Flux 0 or π in the spinless t–V model on a chain with four-rings and four sites per cell

Spinless fermions move on an infinite one-dimensional lattice with sites A, B, C and D in each cell. Each cell's bonds, with the far end's cell offset in brackets, are of four types:
  α: A–C, B–C
  β: C–D
  γ: A–B(1)
  δ: C–C(1)
Coordination numbers are 2 for A and B, 5 for C, and 1 for D.

  H = Σ_bonds [−t T_ij + V n_i n_j],

with T_ij = c†_i c_j + h.c. and n_i = c†_i c_i. Here t = 1 and V = 4. In a second model t has the opposite sign on A–C, in every cell. Which has the lower ground-state energy per site e, at n = 1/8, 1/4, 1/2, 5/8 and 3/4 fermions per site?

Bounds are rounded outwards (lower ones down, upper ones up). Gaps come from the printed numbers.

Only the product of signs around a ring matters. The mean diagonal element of the k-th power of the matrix −t_ij sums closed walks of k steps. For k = 2 to 6 it is 2.5, 0, 16.5, 0 and 136 in the first model, and 2.5, 0, 12.5, 0 and 76 in the second, so rings of four sites tell them apart.

Lower bounds come from Anderson's argument. In a symmetry-averaged state equivalent terms have equal means, so one cell of H − μ Σ n_i has the same mean as any cluster operator h with the same total coefficient for each type of term. That mean is at least the lowest level of h over all particle numbers. The equivalent sites are A ~ B. In the second model the symmetries may change signs of c, so within a type a hopping on a reversed bond counts with a minus sign. The coefficients are optimized on the sites A0 C0 D0 B1 C1 D1, and then on A0 C0 D0 A1 B1 C1 D1 A2 B2 C2 D2 B3 C3, in 3 s a point. Sites are named by position, so B1 is site B of cell 1. Upper bounds are from matrix-product states of bond dimension up to 56. The gap between the two is given relative to the energy that the upper bound gains over uncorrelated sites, filled at random.

For the first model at n = 1/2, with sites numbered from 1 as listed, the coefficients on six sites, at μ = 4.09, round to
  h = −2(T_12 + T_45)/2 − (T_23 + T_56)/2 − T_14 − T_25 + 8(n_1 n_2 + n_4 n_5)/2 + 4(n_2 n_3 + n_5 n_6)/2 + 4 n_1 n_4 + 4 n_2 n_5 − 8.18(n_1 + n_4)/2 − 4.09(n_2 + n_5)/2 − 4.09(n_3 + n_6)/2.
With 0, 1, 2, … fermions the lowest levels are about 0.00, −5.51, −7.72, −9.834, −9.834, −5.57, 3.64. The proved minimum gives e ≥ [−9.8341 + 4.09 × 2]/4 ≥ −0.4136.

For the second, the coefficients on six sites, at μ = 2.49, round to
  h = T_12 − T_45 − 0.5 T_23 − 0.5 T_56 − T_14 − T_25 + 4 n_1 n_2 + 4 n_4 n_5 + 2 n_2 n_3 + 2 n_5 n_6 + 4 n_1 n_4 + 4 n_2 n_5 − 2.49 n_1 − 2.49 n_4 − 1.25 n_2 − 1.24 n_5 − 1.24 n_3 − 1.25 n_6.
The levels are about 0.00, −3.78, −5.59, −6.655, −6.00, 0.07, 10.04. The proved minimum gives e ≥ [−6.6549 + 2.49 × 2]/4 ≥ −0.4188. A separate certificate, not shown, has less rounded coefficients, and its own minimum over all particle numbers gives −0.4187.

The table's other lower bounds, including all those on 13 sites, come from separate certificates that are not shown. Unless stated otherwise, what follows uses the better lower bound in each row.
n | model | lower bound, 6 sites | lower bound, 13 sites | upper bound | uncorrelated sites | gap
1/8 | first | −0.4018 | −0.3270 | −0.3117 | 0.0781 | 3.9%
1/8 | second | −0.3583 | −0.2855 | −0.2700 | 0.0781 | 4.5%
1/4 | first | −0.5025 | −0.4068 | −0.3967 | 0.3125 | 1.4%
1/4 | second | −0.4427 | −0.3887 | −0.3822 | 0.3125 | 0.94%
1/2 | first | −0.4136 | −0.3745 | −0.3732 | 1.2500 | 0.080%
1/2 | second | −0.4187 | −0.3715 | −0.3697 | 1.2500 | 0.11%
5/8 | first | 0.0977 | 0.1774 | 0.1874 | 1.9531 | 0.57%
5/8 | second | 0.0243 | 0.1472 | 0.1627 | 1.9531 | 0.87%
3/4 | first | 0.8432 | 0.8653 | 0.8656 | 2.8125 | 0.015%
3/4 | second | 0.8309 | 0.8571 | 0.8575 | 2.8125 | 0.020%

The second energy minus the first lies, at
  n = 1/8: between −0.2855 + 0.3117 = 0.0262 and −0.2700 + 0.3270 = 0.057, so the first model is lower.
  n = 1/4: between −0.3887 + 0.3967 = 0.008 and −0.3822 + 0.4068 = 0.0246, so the first model is lower.
  n = 1/2: between −0.3715 + 0.3732 = 0.0017 and −0.3697 + 0.3745 = 0.0048, so the first model is lower.
  n = 5/8: between 0.1472 − 0.1874 = −0.0402 and 0.1627 − 0.1774 = −0.0147, so the second model is lower.
  n = 3/4: between 0.8571 − 0.8656 = −0.0085 and 0.8575 − 0.8653 = −0.0078, so the second model is lower.
The 6-site bounds decide none of these. By continuity the two energies cross between n = 1/2 and 5/8.